24 particles with the Gaussian core exp(−2r²) in a periodic 3D cell

24 identical classical particles lie in a periodic cell of volume 24, which is the primitive cell of a bcc lattice. They and their images interact by v(r) = exp(−2r²). Enclose e₀, the least value of the energy per particle e.

Bounds, including those on the frustration, are rounded outwards (lower ones down, upper ones up). Gaps come from the printed bounds.

The edges are 3.147, 3.147, 3.147, and the wave exp(2πik·x) with indices (n₁ n₂ n₃) has k² = q/6.604, where q = n₁² + n₂² + n₃² + n₁n₂ + n₁n₃ + n₂n₃. Take Ewald's split v = s + w with w = v and s = 0, as this Gaussian is wide, and let a hat denote the Fourier transform. Then e = b + ½ Σ s(r) + ½ Σ m ŵ(k). The first sum is over a particle's partners and images, averaged over particles, and the second over k ≠ 0, with m = |Σ exp(2πik·x)|²/576. The constant is b = [ŵ(0) − w(0)]/2 = 0.484351. Both sums are nonnegative, so e₀ ≥ 0.4843.

A Bravais lattice fits if its reciprocal basis has integer indices with determinant ±24. The best found are:
basis | q | first three r (partners) | ½ Σ m ŵ | e, at most
(3 −2 −1) (1 2 −3) (2 −1 2) | 7, 7, 9 | 1.049 (2), 1.113 (8), 1.285 (2) | 0.02829 | 0.51265
(1 0 2) (1 −3 2) (3 1 −2) | 7, 7, 9 | 0.99 (2), 1.141 (4), 1.163 (4) | 0.02893 | 0.51329
(1 0 2) (2 −3 1) (2 2 −2) | 7, 7, 8 | 1.016 (2), 1.092 (4), 1.183 (4) | 0.02935 | 0.51371
(1 0 2) (3 −2 0) (0 3 −3) | 7, 7, 9 | 0.958 (2), 1.113 (4), 1.211 (2) | 0.03067 | 0.51503
None of 304 numerical descents beats the first.

Following Delsarte and Yudin, move a function g(x) = Σ g_k cos(2πk·x)/24 from the first sum to the second. Both stay nonnegative if g lies below s summed over images and g_k ≥ −ŵ(k), and the bound rises by [g₀ − g(0)]/2. Linear programs find g, and Taylor bounds on boxes prove the inequality. Gaps are relative to the 0.0283 between b and the upper bound. Unused waves have g_k = 0, so their ½ Σ m ŵ is dropped, which is listed for the best trial on the same scale. The relaxed (dual) optimum can give an unused wave an impossible m ≤ −0.002, and the first with k² < 5.5 is named.
q up to | waves | lower bound | gap | dropped | violated | seconds
2 | 18 | no gain | – | 100% | – | 0.05
4 | 54 | no gain | – | 100% | – | 0.06
8 | 140 | 0.4891 | 83% | 26% | m(4 0 −2) = −0.045 | 0.3
16 | 380 | 0.50791 | 17% | under 0.1% | m(4 1 −1) = −0.13 | 0.5
24 | 682 | 0.50884 | 13% | under 0.1% | m(6 −1 −1) = −0.0073 | 1.5
32 | 1060 | 0.50884 | 13% | under 0.1% | m(5 3 −3) = −0.043 | 1.5
So 0.50884 ≤ e₀ ≤ 0.51265.

Some waves of the best certificate, with m averaged over those related by symmetry (uncertified; 0 means zero within the solvers' tolerance):
indices | number | q | k | ŵ | ŵ + g_k | m, relaxed | m, trial
(1 0 0) | 12 | 1 | 0.389 | 0.932 | 0.817 | 0 | 0
(1 1 −1) | 6 | 2 | 0.550 | 0.442 | 0.359 | 0 | 0
(2 0 −1) | 24 | 3 | 0.674 | 0.209 | 0.152 | 0 | 0
(2 0 0) | 12 | 4 | 0.778 | 0.0991 | 0.0584 | 0 | 0
(2 1 −1) | 24 | 5 | 0.870 | 0.0469 | 0.0211 | 0 | 0
(3 −1 −1) | 8 | 6 | 0.953 | 0.0222 | 0.00376 | 0 | 0
(3 0 −1) | 48 | 7 | 1.030 | 0.0105 | 0 | 0.046 | 0.083
(2 2 −2) | 6 | 8 | 1.101 | 0.00499 | 0 | 0.011 | 0
(3 0 0) | 12 | 9 | 1.167 | 0.00236 | 0 | 0.53 | 0.17
(3 1 −2) | 24 | 9 | 1.167 | 0.00236 | 0 | 0.17 | 0.083
(3 1 −1) | 24 | 10 | 1.231 | 0.00112 | 0 | 0.022 | 0.17
(4 −1 −1) | 24 | 11 | 1.291 | 0.000530 | 0.00027 | 0 | 0
(4 0 0) | 12 | 16 | 1.557 | 1.26×10⁻⁵ | 0.00047 | 0 | 0.17
Over all waves, and from unrounded values, the trial's ½ Σ (ŵ + g_k) m is 23% of the gap, with 13% from (4 0 0), and its pairs' s − g is the rest.

The infinite bcc crystal has e = 0.507931. This cell provably frustrates it, by between 0.00090 and 0.0048 per particle.